Saturation field of competing exchange on the centred pyrochlore lattice, J = (1, −1)

Spins 1/2 sit on the infinite centred pyrochlore lattice (an extra site inside every tetrahedron). Its 3D cell has six sites (A1 to A4, B1, B2), and A2(0,1,0) is A2 shifted by (0,1,0) cells. Each cell's 20 bonds form two symmetry classes:
class 1, J₁ = 1: A1–A2, A1–A2(0,1,0), A1–A3, A1–A3(1,0,0), A1–A4, A1–A4(0,0,−1), A2–A3, A2–A3(1,−1,0), A2–A4, A2–A4(0,−1,−1), A3–A4, A3–A4(−1,0,−1) (making a connected net)
class 2, J₂ = −1: A1–B1, A1–B2, A2–B1(0,−1,0), A2–B2, A3–B1(−1,0,0), A3–B2, A4–B1(0,0,1), A4–B2 (spokes, making a connected net)
H = Σ J Sᵢ·Sⱼ − h Σ Sᶻᵢ counts each bond once, with ħ = 1. Bound h*, the least h at which the fully polarized state is a ground state.

Bounds are rounded outwards (lower ones down, upper ones up), and a tiny safety margin can shift even round values. Gaps come from the printed bounds.

Let p₁, p₂ average the singlet projector Π = 1/4 − S·S by class, and n average ν = 1/2 − Sᶻ. A cell's energy exceeds the polarized state's by −12p₁ + 8p₂ + 6hn. Since 0 ≤ Πᵢⱼ ≤ νᵢ + νⱼ, and the antiferromagnetic couplings sum to 6 at A1 and 0 at B1, h* ≤ 6.

Give a magnon, or one flipped spin, the amplitudes u = 1, −1, 0, 0, 0, 0 on A1, A2, A3, A4, B1, B2 in every cell. A bond's Π is then (Δu)²/2, and by class Σ(Δu)² is 8 × 1² + 2 × 2² = 16 and 4 × 1² = 4. So h* ≥ (16 − 4)/(2 × 2) = 3.

A search for compact bound states of two, three or four magnons found none that beats one magnon.

Spread the coefficients of −12p₁ + 8p₂ + 6hn over a cluster to make an operator W, perhaps with added terms whose weights cancel over equivalent places. If W ≥ 0, then summing its symmetry copies shows that no state lies below the polarized one, so h* ≤ h. Here is one of 11 clusters tried with tuned weights, the best trade-off of bound and simplicity in its size range:
I, B1 with its four neighbours: B1, A1, A2(0,1,0), A3(1,0,0), A4(0,0,−1)
The table has the best h at which a search by Newton's method certified each, to 0.001, with the number of free weights in brackets.
cluster | sites | equal weights | tuned weights | added pair terms | added three-site terms | gap relative to 3.000 | seconds
I | 5 | 3.001 | none free | none free | none free | 0.033% | <0.1

At h = 3.01, number the sites of I from 1 to 5 and share out these weights evenly:
Π, class 1, total −12: −12 over 2–3, 2–4, 2–5, 3–4, 3–5, 4–5
Π, class 2, total 8: 8 over 1–2, 1–3, 1–4, 1–5
ν, A sites, total 12.04: 12.04 over 2, 3, 4, 5
ν, B sites, total 6.02: 6.02 over 1
With 1 to 5 flipped spins, W's lowest levels are 0.010, 2.0, 7.3, 12, 18. Interval Cholesky factorization proves W ≥ 0.0099 outside the polarized state, where it vanishes, so h* ≤ 3.01. The table's 3.001 comes from a separate certificate at that h, with equal weights.

The best upper bound is the table's entry for I with equal weights, whose certificate isn't printed. So 3.000 ≤ h* ≤ 3.001. The two sides are only 0.001 apart.